Cutting benzocyclooctatetraene into fragments: lower bounds in the Hubbard model

The molecule is C₁₂H₁₀, with the SMILES C1=CC=Cc2ccccc2C=C1. Its 12 carbons, numbered in that order, have one π orbital each, and the 13 bonds are 1–2–…–12, 1–12 and 5–10. The Hamiltonian is H = −t Σ hᵢⱼ + U Σ nᵢ↑nᵢ↓, where hᵢⱼ = Σσ (c†ᵢσ cⱼσ + h.c.) hops along a bond. Here t = 1 and U = 4, so energies are in units of t.

We bound E₀, the lowest energy of this finite lattice model with 12 π electrons, using interacting pieces of at most six atoms.

Bounds are rounded outwards (lower ones down, upper ones up, after a tiny safety margin that can shift even round values), unless marked “about”. Gaps and percentages come from the printed numbers.

From above, the best determinant found, which breaks spin symmetry with |n↑ − n↓| up to 0.78, gives −6.035 and a Lanczos vector of spin 0 over 853,776 determinants gives E₀ ≤ −7.364, with a hopping energy of −12.4. For a lower bound, put xᵢ = nᵢ − 1 and qᵢ = xᵢ²/2. Since Σxᵢ = 0, the on-site terms equal 4Σqᵢ. If H is cut into pieces, E₀ is at least the sum of their lowest eigenvalues, each taken over all electron numbers N and spins S (Anderson's bound).

Start with the connected triples. Each term is shared equally among those of the 16 pieces that contain it. Like pieces share a row.

piece | how many | N, S | energy ≥
−(1/2)(h₁₂ + h₂₃) + (4/3)(q₁ + q₂ + q₃) | 2 | 3, 1/2 | −0.7932
−(1/2)(h₁,₁₂ + h₁₁,₁₂) + (4/3)(q₁ + q₁₂) + q₁₁ | 4 | 3, 1/2 | −0.8247
−(1/2)h₃₄ − (1/3)h₄₅ + (4/3)q₃ + q₄ + (4/7)q₅ | 4 | 3, 1/2 | −0.7195
−(1/3)(h₄₅ + h₅₆) + q₄ + q₆ + (4/7)q₅ | 2 | 3, 1/2 | −0.5561
−(1/3)h₄₅ − (1/4)h₅,₁₀ + q₄ + (4/7)(q₅ + q₁₀) | 4 | 3, 1/2 | −0.4961

So E₀ ≥ −2×0.7932 − 4×0.8247 − 4×0.7195 − 2×0.5561 − 4×0.4961 = −10.8598. The pieces' ground states disagree: ⟨h₄₅⟩ is 0.99 in {3, 4, 5} but 1.40 in {4, 5, 10} (the symmetry-averaged trial state has 0.74), and ⟨q₅⟩ is 0.074 in {3, 4, 5} but 0.154 in {5, 6, 10} (the trial state has 0.126). Moving a little of a term to the piece where it contributes the higher energy raises the sum.

The next table tunes the shares, then adds a free-electron piece that spans the whole graph (its minimum is −Σ|one-electron levels|), and then lets overlapping pieces trade terms Sᵢ·Sⱼ, xᵢxⱼ and longer hops that cancel in the sum. A linking piece is a bond that those rings miss, with its neighbours if that makes at most six.

pieces | how many | atoms in each | equal | tuned | free piece | trades | gap/hopping energy | seconds
bonds | 13 | 2 | −16.67 | −16.64 | −12.93 | −12.93 | 45% | 1.4
stars (an atom and its neighbours) | 12 | 3–4 | −10.29 | −9.12 | −9.12 | −9.09 | 14% | 2.0
connected triples | 16 | 3 | −10.86 | −9.86 | −9.78 | −9.77 | 19% | 1.9
hexagons with linking pieces | 8 | 4–6 | −9.68 | −8.40 | −8.40 | −8.07 | 5.7% | 8.7
connected sets of four | 22 | 4 | −10.81 | −8.77 | −8.77 | −8.27 | 7.3% | 9.9
bonds with all their neighbours | 13 | 4–6 | −10.10 | −8.64 | −8.64 | −8.15 | 6.3% | 14

For the hexagons with linking pieces, the three steps remove 55%, 0% and 14% of the equal shares' gap. Without the free piece, the tuned bonds do worse than simply dropping U, which gives about −15.72.

Here is a whole certificate on the hexagons with linking pieces, with the shares from the column “tuned” rounded. Copies are images under the symmetry (1↔2, 3↔12, 4↔11, 5↔10, 6↔9, 7↔8). A piece's slack is its mean in the symmetry-averaged trial state less its bound.

piece | copies | N, S | energy ≥ | slack
−0.24h₁₂ − 0.76h₂₃ − 0.6h₃₄ − 0.25q₁ + 2.34q₂ + 3.4q₃ + 0.87q₄ | 2 | 4, 0 | −1.097 | 0.153
−0.52h₁₂ − 0.24(h₁,₁₂ + h₂₃) + 1.91(q₁ + q₂) + 0.16(q₃ + q₁₂) | 1 | 4, 0 | −0.666 | 0.103
0.01(q₁₁ + q₁₂) | 2 | 2, 0 or 2, 1 | −0.001 | 0.003
−0.4h₃₄ − h₄₅ − 0.62h₅₆ − 0.53h₅,₁₀ + 0.43q₃ + 3.12q₄ + 4.12q₅ + 0.57q₆ − 0.04q₁₀ | 2 | 5, 1/2 | −1.622 | 0.279
−0.38(h₅₆ + h₉,₁₀) + 0.06h₅,₁₀ − (h₆₇ + h₇₈ + h₈₉) − 0.08(q₅ + q₁₀) + 3.43(q₆ + q₉) + 4(q₇ + q₈) | 1 | 6, 0 | −2.314 | 0.083

So E₀ ≥ −2×1.097 − 0.666 − 2×0.001 − 2×1.622 − 2.314 = −8.420. The slacks of all copies add up to 1.056, which is this certificate's gap, and 53% of that lies in the piece on {3, 4, 5, 6, 10} and its image. The best entry in the table of all the cuts gives −8.07 ≤ E₀ ≤ −7.364.